Barta's bound for the XXZ model on a 9-site fragment of the body-centred cubic lattice

For 9 spins 1/2, H = Σ (SᵢˣSⱼˣ + SᵢʸSⱼʸ + 0.5 SᵢᶻSⱼᶻ) over 12 bonds: 1–3, 1–4, 2–3, 2–4, 2–5, 2–6, 3–7, 3–8, 4–7, 4–9, 5–8, 6–9. Bound the lowest energy E with total Sᶻ = 1/2, and the step from E to the lowest energy with Sᶻ = 3/2.

Bounds are rounded outwards (lower ones down, upper ones up) unless marked “about”, and the stars' minima are rounded down. Errors and the step's range come from the printed bounds.

Rotating the sublattice {3,4,5,6} by π about z (Marshall) makes every exchange element −1/2, so E ≥ min Hψ/ψ for any ψ > 0 on the 126 configurations with 4 spins down. If a counts antiparallel bonds, ψ = 1 has Hψ/ψ = 1.5 − 0.75a. As a is at most 12 and averages 12×2×4×5/(9×8) = 20/3, −7.5 ≤ E ≤ −3.500.

Take ψ = tᵃ with t = 1.2. Exchanging an antiparallel bond's spins adds −½t^(the change in a) to the diagonal energy. The worst configuration at each a:
a | configurations | down spins of the worst | Hψ/ψ
12 | 1 | {3,4,5,6} | −1.5 − ½(2t⁻² + 8t⁻⁴ + 2t⁻⁶) ≥ −4.459
10 | 6 | {3,4,6,8} | −1 − ½(t² + 5t⁻² + 4t⁻⁴) ≥ −4.421
8 | 39 | {1,5,6,7} | −0.5 − ½(8) ≥ −4.500
6 | 68 | {1,2,4,5} | −½(6t²) ≥ −4.320
4 | 12 | {1,3,7,8} | 0.5 − ½(t⁶ + 3t²) ≥ −3.153
So E ≥ −4.500.

For comparison, a star of d bonds with Sᶻ = m has its lowest level at −Δ/4 − ½√((d+1)²/4 + (Δ² − 1)m²) if |m| ≤ (d − 1)/2, where Δ = 0.5 is the zz coupling. Its polarized states, at Δd/4, lie higher. H is the sum of the stars of 2 and 4 bonds around {3,4,5,6}, with the minima −0.125 − ½√(1.5² − 0.75×0.5²) and −0.125 − ½√(2.5² − 0.75×0.5²), so E ≥ −2×0.844 − 2×1.357 = −4.402.

The eigenvector certifies −4.04994 ≤ E ≤ −4.04993. Barta's and Rayleigh's bounds, each optimized, with parameters counted after symmetry and errors relative to that upper end:
  tᵃ (1 parameter): −4.500 (11%) and −3.936 (2.8%)
  a factor per bond and site (9 parameters): −4.309 (6.4%) and −4.020 (0.74%)
  + pairs at distance 2 (16 parameters): −4.136 (2.1%) and −4.0454 (0.11%)
  + all pairs (16 parameters): −4.136 (2.1%) and −4.0454 (0.11%)
Rayleigh's best t is about 1.260, and at its unrounded value Barta's bound is about −4.8.

With 3 spins down, such functions give [−3.572, −3.459]. So by them alone the step lies between −3.572 + 4.0454 = 0.4734 and −3.459 + 4.136 = 0.677. That sector's eigenvector certifies [−3.46532, −3.46531], and the two eigenvectors narrow the difference to [0.58461, 0.58463].